Choosing N-representability conditions beyond P, Q and G: 8 electrons in 7 orbitals of the molecule C=C=NO with its C1–C2 bond stretched to 2.15 Å

The molecule C₂H₃NO (SMILES C=C=NO, with its heavy atoms numbered from the left), with its C1–C2 bond stretched from 1.29 to 2.15 Å. Its heavy atoms lie in the xy plane. Bond lengths in Å: C2–N 1.22; O–H7 0.97. We keep 8 electrons in 7 localized RHF/cc-pVDZ orbitals, and freeze the other 22. Filled in the mean field: 1 = σ(O–H7), 2 = sp(N), 3 = σ(C1–C2), 4 = πz(C2–N). Empty: 5 = π*(C2–N), 6 = πz*(C2–N), 7 = σ*(O–H7).

H = Σ h_pq E_pq + ½ Σ (pq|rs)(E_pq E_rs − δ_qr E_ps), where E_pq = a_p†a_q + b_p†b_q, and a and b annihilate up and down electrons. Our bounds are for this finite model, defined by these rounded integrals, with h_pq = h_qp, (pq|rs) = (qp|rs) = (rs|pq) and all others zero. Repulsion integrals under 3 were replaced by their mean field. All energies are in millihartree.
h11 = −3393, h22 = −3499, h33 = −2817, h44 = −3295, h55 = −2735, h66 = −2918, h77 = −2107, h12 = −61, h13 = −6, h17 = −237, h23 = 36, h25 = 126, h27 = −2, h35 = −9, h46 = 223, h57 = −3
(11|11) = 879, (11|22) = 300, (11|33) = 165, (11|44) = 262, (11|55) = 208, (11|66) = 254, (11|77) = 707, (22|22) = 698, (22|33) = 284, (22|44) = 509, (22|55) = 399, (22|66) = 474, (22|77) = 271, (33|33) = 601, (33|44) = 366, (33|55) = 484, (33|66) = 441, (33|77) = 156, (44|44) = 543, (44|55) = 428, (44|66) = 516, (44|77) = 239, (55|55) = 520, (55|66) = 466, (55|77) = 194, (66|66) = 538, (66|77) = 231, (77|77) = 664
(17|17) = 173, (23|23) = 6, (24|24) = 40, (25|25) = 77, (26|26) = 35, (34|34) = 22, (35|35) = 64, (36|36) = 55, (45|45) = 12, (46|46) = 150, (56|56) = 20
(11|12) = −17, (11|13) = 5, (11|17) = 104, (11|23) = −4, (11|25) = −31, (11|27) = 3, (11|35) = −6, (11|46) = −57, (11|57) = −7, (22|12) = 6, (22|17) = 22, (22|23) = −8, (22|25) = −129, (22|27) = −4, (22|35) = 8, (22|46) = −137, (33|17) = 16, (33|25) = 70, (33|35) = 4, (33|46) = 113, (33|57) = −3, (44|12) = 5, (44|17) = 28, (44|23) = −6, (44|25) = −31, (44|46) = −60, (55|12) = 4, (55|17) = 23, (55|23) = −4, (55|25) = 43, (55|35) = 3, (55|46) = 56, (55|57) = −3, (66|12) = 4, (66|17) = 30, (66|23) = −6, (66|25) = −6, (66|46) = −5, (77|12) = −14, (77|13) = 4, (77|17) = 14, (77|23) = −3, (77|25) = −27, (77|27) = 7, (77|35) = −5, (77|46) = −47, (77|57) = −7
(17|27) = −6, (17|35) = −3, (17|46) = −7, (23|35) = 18, (24|26) = −32, (24|36) = 5, (24|45) = −4, (24|56) = 15, (25|35) = −6, (25|46) = 79, (26|36) = −9, (26|45) = 12, (26|56) = −4, (34|36) = 34, (45|56) = 9

How cheaply can we bound the energy E of the lowest singlet to within 0.4? The variational 2-RDM (two-electron reduced density matrix) lower bound, or bootstrap, is a semidefinite program. Its unknowns are the one- and two-body moments (expectation values), and it minimizes ⟨H⟩ under conditions that the true state meets. The moments that it finds, the minimizer, need not be those of any state. They can be taken real, and averaged over spin rotations and the changes of orbitals' signs that leave H unchanged. We start with the sum rules ⟨N⟩ = 8, ⟨E_pq N⟩ = 8⟨E_pq⟩ and ⟨S²⟩ = 0, and with ⟨O†O⟩ ≥ 0 for every O that removes two electrons (the P condition), adds two (Q) or moves one (G). At each step we try further conditions, going on to larger ones, up to a limit, if none gains much. We shortlist them by their results, and from that list keep the cheapest that meets the target, or else the cheapest that gains at least three quarters as much as the best.

For orbital 1, say, α1 = a1†a1, β1 = b1†b1, α1′ = 1 − α1, n1 = E11, m1 = 2 − n1, S1 is its spin, and z1 and s1 project on zero and single occupation. A configuration lists the number of electrons in each orbital. The upper bound comes from a trial state, here the lowest singlet eigenvector, at −15947.567. Its main configurations, with their weights rounded down, are 2222000 94.0%, 2220020 2.2%, 2121110 1.4%, 0222002 0.63%, 2202200 0.48%, 2122100 0.36%. Numbers are computed in floating point unless they are called proved. Proved bounds are rounded outwards. Unproved energies and gains can be off by 1 in their last digit, as we round them so that they add up. Working uses the printed numbers, an expectation value given without working uses the unrounded moments, and a 0 may be a small number rounded.

Step 1. P, Q and G give −15951.061, which leaves a gap of 3.494. We show a few of the moments, rounded, in units of 10⁻⁴. We mostly pick ones that differ a lot from the trial state's, or that a test below depends on.
moment | meaning | trial state | minimizer
m2m3 | holes in sp(N) times holes in σ(C1–C2) | 7 | 155
m2n7 | holes in sp(N) times electrons in σ*(O–H7) | 5 | 59
m3n7 | holes in σ(C1–C2) times electrons in σ*(O–H7) | 2 | 229
n6n7 | electrons in πz*(C2–N) times electrons in σ*(O–H7) | 10 | 229
S2·S7 | spin correlation of sp(N) and σ*(O–H7) | 0 | 8
E32² | a pair from sp(N) to σ(C1–C2) | 100 | 147
E64² | a pair from πz(C2–N) to πz*(C2–N) | −2919 | −3063
Against the trial state, the minimizer changes the terms of H that move no electrons by +4.05. Among the others, it saves most on moving a pair from πz(C2–N) to πz*(C2–N) (−2.15), then a pair from sp(N) to π*(C2–N) (−2.06), then a pair from σ(C1–C2) to πz*(C2–N) (−1.70).
With K = n5 + n6 + n7 electrons excited, ⟨K(K − 1)⟩/⟨K⟩ would be 1 for double excitations alone. It is 1.04 in the trial state and 1.83 in the minimizer, whose excitations come in larger bunches.

To find the numbered tests, we scan thousands of simple inequalities at the minimizer, and pick a few that it breaks, favouring short ones with a large estimated gain. For contrast, we sometimes add one that it meets.

(1) An orbital that is empty or doubly occupied acts as a spin ½ (Anderson's pseudospin), which adding a pair flips. W = ¼[(n2 − 1)(n3 − 1) + (E23² + E32²)] is a product of the pseudospins of sp(N) and σ(C1–C2). It is ¼ or −¾ if neither is singly occupied, and otherwise 0. So W ≤ ¼(1 − s2).
⟨¼(1 − s2) − W⟩ = ⟨¼ m3 + ½ z2 − ¼ m2m3 − ½ E32²⟩ = ¼(198) + ½(68) − ¼(155) − ½(147) = −28.75, which is impossible. The trial state gives 6.9. Mixing in 28.75/35.65 ≈ 81% of the trial state would repair it, so alone it can close at most that much of the gap.

(2) X = α1′ + β2′ − α7 takes integer values, so X(X − 1) ≥ 0.
⟨½X(X − 1)⟩ = ⟨α7 + α1′β2′ − α1′α7 − β2′α7⟩ = 73 + 2 − 69 − 17 = −11, which is impossible. The trial state gives 0.5.

Erdahl's T1 condition is ⟨O†O + OO†⟩ ≥ 0 for any sum O of products of three annihilators. The three-body terms cancel. T2 is like T1, but for products of a creator followed by two annihilators. Braces limit O to some orbitals. Three sets in braces give the orbitals for each of O's three factors. Doublet or quartet limits O to that spin. We can ask that a few orbitals have a positive reduced density matrix, with only the electron numbers and spins that the other orbitals can complete. Its higher moments are new unknowns, shared with any other condition on those orbitals.
A condition's cost is its number of Lagrange multipliers: one for an equation or inequality, and r(r + 1)/2 for each spin block with r rows, which makes 3724 for P, Q and G. Its least eigenvalue is that of its matrix at the current minimizer, in the moments' units, with a row for each distinct product of operators. Its gain is the rise in the bound when we add it and solve again. A density matrix has a row for each allowed state. Higher moments are chosen to make the least eigenvalue as large as possible, even where kept conditions share them.
To search for good orbitals for a type of condition, we estimate the gains of many choices, solve with up to three of the most promising, and list the best. Other candidates may just take the orbitals of a numbered test. In all we solve with 18 conditions, and list 8.
condition | cost | least eigenvalue | gain
(1) alone | 1 | – | 0.319
(2) alone | 1 | – | 0.148
T2 on {2,3} | 39 | −31 | 0.139
density matrix of {3,4,5} | 105 | −3.4 | 0.722
(2) for every choice of orbitals | 105 | – | 0.388
quartet T1 on {1,2,3,4,5,7} | 210 | −25 | 0.318
quartet T2 on {2,4,5,6} | 300 | −39 | 1.009
T1 on {2,6}{3,4,6}{3,4,5,6} | 396 | −42 | 0.957
We keep quartet T2 on {2,4,5,6}, and the gap falls to 2.485.

Step 2.
moment | meaning | trial state | minimizer
m3n7 | holes in σ(C1–C2) times electrons in σ*(O–H7) | 2 | 194
n5n7 | electrons in π*(C2–N) times electrons in σ*(O–H7) | 5 | 100
n6n7 | electrons in πz*(C2–N) times electrons in σ*(O–H7) | 10 | 232
S2·S7 | spin correlation of sp(N) and σ*(O–H7) | 0 | 11
E52E64 | electrons from sp(N) to π*(C2–N) and from πz(C2–N) to πz*(C2–N) | −2257 | −2416
⟨K(K − 1)⟩/⟨K⟩ is 1.56, against 1.04 in the trial state.

(3) X = α1′ + β5 − α7 takes integer values, so X(X − 1) ≥ 0.
⟨½X(X − 1)⟩ = ⟨α7 + α1′β5 − α1′α7 − β5α7⟩ = 74 + 9 − 69 − 29 = −15, which is impossible. The trial state gives 0.5.

(4) The spin of sp(N) can couple to σ*(O–H7) only while that holds one electron, and S2·S7 is −¾ in a singlet and ¼ in a triplet. So S2·S7 ≤ ¼ s7.
⟨¼ s7 − S2·S7⟩ = ¼(5) − 11 = −9.75, which is impossible. The trial state gives 0.4.

(5) W = S6·S7 − 3 S2·S7 vanishes unless σ*(O–H7) has an unpaired electron. If only orbital 6 has one too, W ≥ −¾, and if only 2 has, W ≥ −¾. If both have, W is −½ in the quartet and ½ ± ½√13 in the doublets. So, rounding down, W ≥ −(11/8) s7.
⟨(11/8) s7 + S6·S7 − 3 S2·S7⟩ = (11/8)(5) + (−9) − 3(11) ≈ −35, which is impossible. The trial state gives 2.2.

We solve with 17 conditions, and list 9.
condition | cost | least eigenvalue | gain
(4) alone | 1 | – | 0.046
(5) alone | 1 | – | 0.045
T1 on {7}{1,2}{2,4} | 34 | −24 | 0.602
T2 on {2,7} | 39 | −13 | 0.044
(4) for every choice of orbitals | 42 | – | 0.070
density matrix of {1,5,7} | 105 | −1.2 | 0.385
(3) for every choice of orbitals | 105 | – | 0.612
quartet T1 on {1,2,4,5,6,7} | 210 | −15 | 0.409
quartet T2 on {1,5,6,7} | 300 | −20 | 0.621
We keep T1 on {7}{1,2}{2,4}, and the gap falls to 1.883.

Step 3.
moment | meaning | trial state | minimizer
z3 | σ(C1–C2) empty | 71 | 82
m1n6 | holes in σ(O–H7) times electrons in πz*(C2–N) | 10 | 206
n6n7 | electrons in πz*(C2–N) times electrons in σ*(O–H7) | 10 | 226
S3·S4 | spin correlation of σ(C1–C2) and πz(C2–N) | 0 | −8
E52E64 | electrons from sp(N) to π*(C2–N) and from πz(C2–N) to πz*(C2–N) | −2257 | −2377
⟨K(K − 1)⟩/⟨K⟩ is 1.52, against 1.04 in the trial state.

(6) W = S3·S4 − S3·S5 vanishes unless σ(C1–C2) has an unpaired electron. If only orbital 4 has one too, W ≥ −¾, and if only 5 has, W ≥ −¼. If both have, W is 0 in the quartet and ±½√3 in the doublets. So, rounding down, W ≥ −⅞ s3.
⟨⅞ s3 + S3·S4 − S3·S5⟩ = ⅞(7) + (−8) − 4 ≈ −5.9, which is impossible. The trial state gives 3.3. So alone it can close at most 5.9/9.2 ≈ 64% of the gap.

We solve with 26 conditions, and list 11.
condition | cost | least eigenvalue | gain
(6) alone | 1 | – | 0.014
T2 on {3,4} | 39 | −1.9 | 0.006
quartet T2 on {2,3,4} | 45 | −7.9 | 0.115
T1 on {7}{1,2,3}{1,2,3} | 51 | −11 | 0.075
density matrix of {3,4,5} | 105 | −0.85 | 0.065
density matrix of {2,3,5} | 105 | −1.3 | 0.149
quartet T1 on {1,2,3,4,5,7} | 210 | −17 | 0.117
density matrices of {1,5,7}, {2,3,4}, {2,3,5} and {3,4,5} | 420 | −1.3 | 0.288
T2 on {2,3,4} | 423 | −7.9 | 0.115
T1 on {2,3,4,5,6} | 875 | −25 | 0.451
quartet T2 on {2,3,6}†{1,3,4,5,6}{2,3,4,5,6} | 1035 | −24 | 0.390
We keep T1 on {2,3,4,5,6}, and the gap falls to 1.432.

Step 4.
moment | meaning | trial state | minimizer
m1n6 | holes in σ(O–H7) times electrons in πz*(C2–N) | 10 | 242
m3n5 | holes in σ(C1–C2) times electrons in π*(C2–N) | 211 | 226
m3n7 | holes in σ(C1–C2) times electrons in σ*(O–H7) | 2 | 208
n6n7 | electrons in πz*(C2–N) times electrons in σ*(O–H7) | 10 | 235
E52E64 | electrons from sp(N) to π*(C2–N) and from πz(C2–N) to πz*(C2–N) | −2257 | −2357
Against the trial state, the minimizer changes the terms of H that move no electrons by +3.56. Among the others, it saves most on moving two electrons from sp(N) and πz(C2–N) to π*(C2–N) and πz*(C2–N) (−1.51), then a pair from πz(C2–N) to πz*(C2–N) (−0.96), then an electron from πz(C2–N) to πz*(C2–N) (−0.64).
⟨K(K − 1)⟩/⟨K⟩ is 1.51, against 1.04 in the trial state.

(7) This tests the spins and occupations of σ(C1–C2), π*(C2–N) and σ*(O–H7) with the T1 operators u = a3a5b7 and v = a3b5a7, writing (u,v) for ⟨u†v + vu†⟩.
(u,u) = ⟨α3α5β7 + α3′α5′β7′⟩ = ⟨α3′ − α3′α5 − α3′β7 + α5β7⟩ = 79 − 57 − 52 + 18 = −12, which is already impossible
(v,v) = ⟨α3β5α7 + α3′β5′α7′⟩ = ⟨α3′ − α3′β5 − α3′α7 + β5α7⟩ = 79 − 57 − 52 + 18 = −12, which is already impossible
(u,v) = ⟨−a5†b7†b5a7⟩ = −1
For O = u + v, (O,O) = −12 + (−12) + 2(−1) = −26, which is impossible. The trial state gives 42. So alone it can close at most 26/68 ≈ 38% of the gap.

We solve with 14 conditions, and list 8.
condition | cost | least eigenvalue | gain
(7) alone | 1 | – | 0.013
T1 on {3}{5}{7} | 4 | −13 | 0.013
T2 on {6,7} | 39 | −1.6 | 0.000
quartet T2 on {1,2,3,6} | 300 | −43 | 0.050
T1 on {5,7}{1,2,3}{2,3,5,7} | 451 | −17 | 0.107
quartet T1 | 630 | −18 | 0.100
density matrix of {2,4,5,6} | 902 | −0.22 | 0.669
quartet T2 on {2,3,6}†{1,3,4,5,6}{2,3,4,5,6} | 1035 | −45 | 0.122
We keep the density matrix of {2,4,5,6}, and the gap falls to 0.763.

Step 5. The unit is now 10⁻⁵.
moment | meaning | trial state | minimizer
m1m3 | holes in σ(O–H7) times holes in σ(C1–C2) | 22 | 2004
m1n6 | holes in σ(O–H7) times electrons in πz*(C2–N) | 99 | 2309
m3n5 | holes in σ(C1–C2) times electrons in π*(C2–N) | 2108 | 2232
n6n7 | electrons in πz*(C2–N) times electrons in σ*(O–H7) | 97 | 2271
E64 | an electron from πz(C2–N) to πz*(C2–N) | −817 | −809
⟨K(K − 1)⟩/⟨K⟩ is 1.51, against 1.04 in the trial state.

(8) Let T = S1 + S3 + S4, the spin of σ(O–H7), σ(C1–C2) and πz(C2–N), and X = s4 − s1 − s3. If just 4 is singly occupied, X = 1 and a spin is left over, so T² ≥ ¾. Otherwise X ≤ 0. So T² ≥ ¾X.
⟨T² − ¾X⟩ = ⟨(3/2) s1 + (3/2) s3 + 2 S1·S3 + 2 S1·S4 + 2 S3·S4⟩ = (3/2)(48) + (3/2)(32) + 2(3) + 2(−35) + 2(−2) = 52, so it holds. The trial state gives 87.

(9) X = α1′ + β5 − α3′ takes integer values, so X(X − 1) ≥ 0.
⟨½X(X − 1)⟩ = ⟨α3′ − α1′α3′ + α1′β5 − α3′β5⟩ = 775 − 502 + 176 − 559 = −110, which is impossible. The trial state gives 213. So alone it can close at most 110/323 ≈ 34% of the gap.

T2′ extends T2 by letting each of its two squares add its own single annihilators, on any of the same orbitals, to O.
We solve with 31 conditions, and list 12. From a long list like this one we also drop some at random, but never the best of all.
condition | cost | least eigenvalue | gain
(9) alone | 1 | – | 0.010
(9) for every choice of orbitals | 210 | – | 0.012
quartet T2 on {1,2,3,6} | 300 | −384 | 0.040
T2′ on {1,3,7} | 606 | −932 | 0.096
quartet T1 | 630 | −166 | 0.118
T1 on {1,2,3,5}{1,2,5,7}{1,2,5,7} | 721 | −272 | 0.131
density matrix of {1,3,6,7} | 902 | −20 | 0.157
quartet T2 on {2,3,6}†{1,3,4,5,6}{2,3,4,5,6} | 1035 | −403 | 0.103
T1 on {3,7}{1,2,3,4,5}{2,3,4,5,7} | 1312 | −270 | 0.117
all of T1 | 6958 | −451 | 0.208
T2′ on {1,2,3,4,6} | 10455 | −594 | 0.145
T2′ on {1,2,3,4,5,6}†{1,3,6,7}{3,4,6,7} | 13458 | −625 | 0.252
We keep all of T1, and the gap falls to 0.555.

Step 6. The unit is now 10⁻⁴.
moment | meaning | trial state | minimizer
m1m3 | holes in σ(O–H7) times holes in σ(C1–C2) | 2 | 129
m3n7 | holes in σ(C1–C2) times electrons in σ*(O–H7) | 2 | 131
n6n7 | electrons in πz*(C2–N) times electrons in σ*(O–H7) | 10 | 142
E64 | an electron from πz(C2–N) to πz*(C2–N) | −82 | −83
E63² | a pair from σ(C1–C2) to πz*(C2–N) | −863 | −908
⟨K(K − 1)⟩/⟨K⟩ is 1.35, against 1.04 in the trial state.

We solve with 11 conditions, and list 6.
condition | cost | least eigenvalue | gain
density matrix of {1,4,6,7} | 902 | −0.67 | 0.113
T2 on {1,3,6,7} | 2380 | −35 | 0.048
quartet T2 on {1,2,3,4,5,6} | 4095 | −4.5 | 0.117
T2′ on {1,2,3,4,5,6}†{1,3,6,7}{3,4,6,7} | 13458 | −28 | 0.153
T2 on {1,2,3,4,5,6} | 27531 | −25 | 0.427
T2 on {2,3,4,5,6,7}†{1,3,4,5,6,7}{1,3,4,5,6,7} | 27531 | −20 | 0.141
We keep T2 on {1,2,3,4,5,6}, and the gap falls to 0.128.

These six additions cost 36600, and meet the target. Leaving out each addition in turn would lose 0.000, 0.000, 0.000, 0.030, 0.036 and 0.427. So all of T1, the costliest that the target can spare, could now be dropped, which would save 6958 and leave a gap of 0.164. For comparison, P, Q and G would leave 1.386 with all of T1 at a cost of 6958, or 0.071 with all of T2′ at a cost of 74781.

For the conditions that we kept, the Lagrange multipliers write H as a constant plus terms with nonnegative expectation values (a sum-of-squares certificate, too long to print). Rounding them and the trial state, checking in exact arithmetic and rounding the result outwards proves −15947.696 ≤ E ≤ −15947.567.
Evaluating the certificate in the trial state shows where the remaining gap is, rounded so as to add up: 0.008 in Q, 0.026 in G, 0.021 in the density matrix of {2,4,5,6}, 0.013 in all of T1 and 0.060 in T2 on {1,2,3,4,5,6}. The other conditions have under 0.001 each.